Ranking nine arrangements of LiHeH⁴⁺ at R = 1.25 bohr

Two electrons move in the continuum around fixed charges Z = 3, 2 and 1. In atomic units Ĥ is the sum of h = −∇²/2 − ΣZ/r for each electron and the Coulomb energies among the electrons and among the centres. With R = 1.25, the shapes are:
(a) Li is a distance R from H and He is 3R/2 from it, at an angle of 90° (Cs)
(b) Li is a distance R from He and H is 3R/2 from it, at an angle of 90° (Cs)
(c) H is a distance R from He and Li is 3R/2 from it, at an angle of 120° (Cs)
(d) H is a distance R from Li and He is 3R/2 from it, at an angle of 120° (Cs)
(e) He is a distance R from H and Li is 3R/2 from it, at an angle of 120° (Cs)
(f) He is a distance R from Li and H is 3R/2 from it, at an angle of 120° (Cs)
(g) Li is a distance R from H and He is 3R/2 from it, at an angle of 120° (Cs)
(h) Li is a distance R from He and H is 3R/2 from it, at an angle of 120° (Cs)
(i) Li, He and H form an equilateral triangle of side R (Cs)
How are their lowest singlets and triplets ordered?

Bounds are rounded outwards (lower ones down, upper ones up). Widths come from the printed bounds.

Each shape's own Coulomb energy, and certified bounds on its lowest one-electron levels, are:

shape | centres' energy | lower bounds on the levels of h
(a) | 3/1.25 + 2/1.875 + 6/2.2535 ≈ 6.129 | 1a′ −6.215, 2a′ −3.972, 3a′ −3.159
(b) | 6/1.25 + 2/1.875 + 3/2.253 ≈ 7.198 | 1a′ −6.638, 2a′ −4.557, 3a′ −3.082
(c) | 2/1.25 + 6/1.875 + 3/2.724 ≈ 5.901 | 1a′ −5.956, 2a′ −4.388, 3a′ −2.698
(d) | 3/1.25 + 6/1.875 + 2/2.724 ≈ 6.334 | 1a′ −6.382, 2a′ −4.011, 3a′ −3.093
(e) | 2/1.25 + 3/1.875 + 6/2.7243 ≈ 5.402 | 1a′ −5.781, 2a′ −4.039, 3a′ −2.897
(f) | 6/1.25 + 3/1.875 + 2/2.724 ≈ 7.134 | 1a′ −6.700, 2a′ −4.425, 3a′ −3.061
(g) | 3/1.25 + 2/1.875 + 6/2.724 ≈ 5.669 | 1a′ −6.089, 2a′ −3.758, 3a′ −3.104
(h) | 6/1.25 + 2/1.875 + 3/2.724 ≈ 6.968 | 1a′ −6.568, 2a′ −4.547, 3a′ −2.913
(i) | 2/1.25 + 3/1.25 + 6/1.25 = 8.8 | 1a′ −7.020, 2a′ −4.852, 3a′ −3.557

The electrons' repulsion is positive, so filling those levels gives a lower bound, called bare. Bazley's bound restores part of the repulsion, by the Cauchy–Schwarz inequality 1/r₁₂ ≥ (Q r₁₂ Q)⁻¹ on a set Q of orbital pairs. Correlated Gaussians give the upper bound. If that lies below Bazley's bound ρ on the next level of the same symmetry (or a later one, if several are treated together), their residual, weighted by the inverse kinetic energy, gives a third lower bound (Temple and Lehmann). The lowest singlet has no node and so is totally symmetric, while for other spins the lower bounds are taken over every symmetry and Gaussians are tried in the likeliest. The leading configurations' weights are uncertified. Energies below include the centres' own, unrounded. Each enclosure's width is divided by the difference between the table's highest and lowest upper bounds, and braces group overlapping enclosures.

singlet | lowest found | bare | Bazley | best enclosure | width
(a) | ¹A′ (1a′)² 95% | −6.301 | −4.748 | [−4.6126359, −4.6125811] | 0.0049%
(b) | ¹A′ (1a′)² 93% | −6.079 | −4.602 | [−4.4831702, −4.4831264] | 0.0040%
(c) | ¹A′ (1a′)² 85% | −6.011 | −4.492 | [−4.376300, −4.376166] | 0.012%
(d) | ¹A′ (1a′)² 96% | −6.430 | −4.865 | [−4.7239032, −4.7238583] | 0.0040%
(e) | ¹A′ (1a′)² 93% | −6.160 | −4.615 | [−4.462040, −4.461938] | 0.0092%
(f) | ¹A′ (1a′)² 94% | −6.266 | −4.753 | [−4.6310460, −4.6310077] | 0.0035%
(g) | ¹A′ (1a′)² 95% | −6.509 | −4.946 | [−4.7573077, −4.7572713] | 0.0033%
(h) | ¹A′ (1a′)² 93% | −6.169 | −4.699 | [−4.5732287, −4.5731874] | 0.0037%
(i) | ¹A′ (1a′)² 94% | −5.240 | −3.757 | [−3.6486752, −3.6485903] | 0.0077%

So (g) < (d) < (f) < (a) < (h) < (b) < (e) < (c) < (i), with (g) the lowest of these by at least 0.0333681. Of 36 comparisons with the upper bounds, the bare bounds settle 0, Bazley's 24 and the best 36. Without the centres' energy the order is (i) < (f) < (b) < (h) < (d) < (a) < (g) < (c) < (e).

triplet | lowest found | bare | Bazley | best enclosure | width
(a) | ³A′ 1a′ 2a′ 98% | −4.058 | −3.558 | [−3.547196, −3.547078] | 0.0068%
(b) | ³A′ 1a′ 2a′ over 99% | −3.998 | −3.233 | [−3.2164534, −3.2163658] | 0.0051%
(c) | ³A′ 1a′ 2a′ over 99% | −4.443 | −3.902 | [−3.8938905, −3.8938469] | 0.0025%
(d) | ³A′ 1a′ 2a′ 99% | −4.059 | −3.496 | [−3.4795003, −3.4794110] | 0.0052%
(e) | ³A′ 1a′ 2a′ 99% | −4.418 | −4.005 | [−3.9945562, −3.9944921] | 0.0037%
(f) | ³A′ 1a′ 2a′ over 99% | −3.991 | −3.220 | [−3.2039928, −3.2039133] | 0.0046%
(g) | ³A′ 1a′ 2a′ 97% | −4.178 | −3.749 | [−3.709085, −3.708975] | 0.0064%
(h) | ³A′ 1a′ 2a′ 99% | −4.148 | −3.389 | [−3.3655119, −3.3654329] | 0.0046%
(i) | ³A′ 1a′ 2a′ over 99% | −3.072 | −2.285 | [−2.268896, −2.268736] | 0.0093%

So (e) < (c) < (g) < (a) < (d) < (h) < (b) < (f) < (i), with (e) the lowest of these by at least 0.1006016. Of 36 comparisons with the upper bounds, the bare bounds settle 9, Bazley's 35 and the best 36. Without the centres' energy the order is (i) < (b) < (f) < (h) < (d) < (c) < (a) < (e) < (g).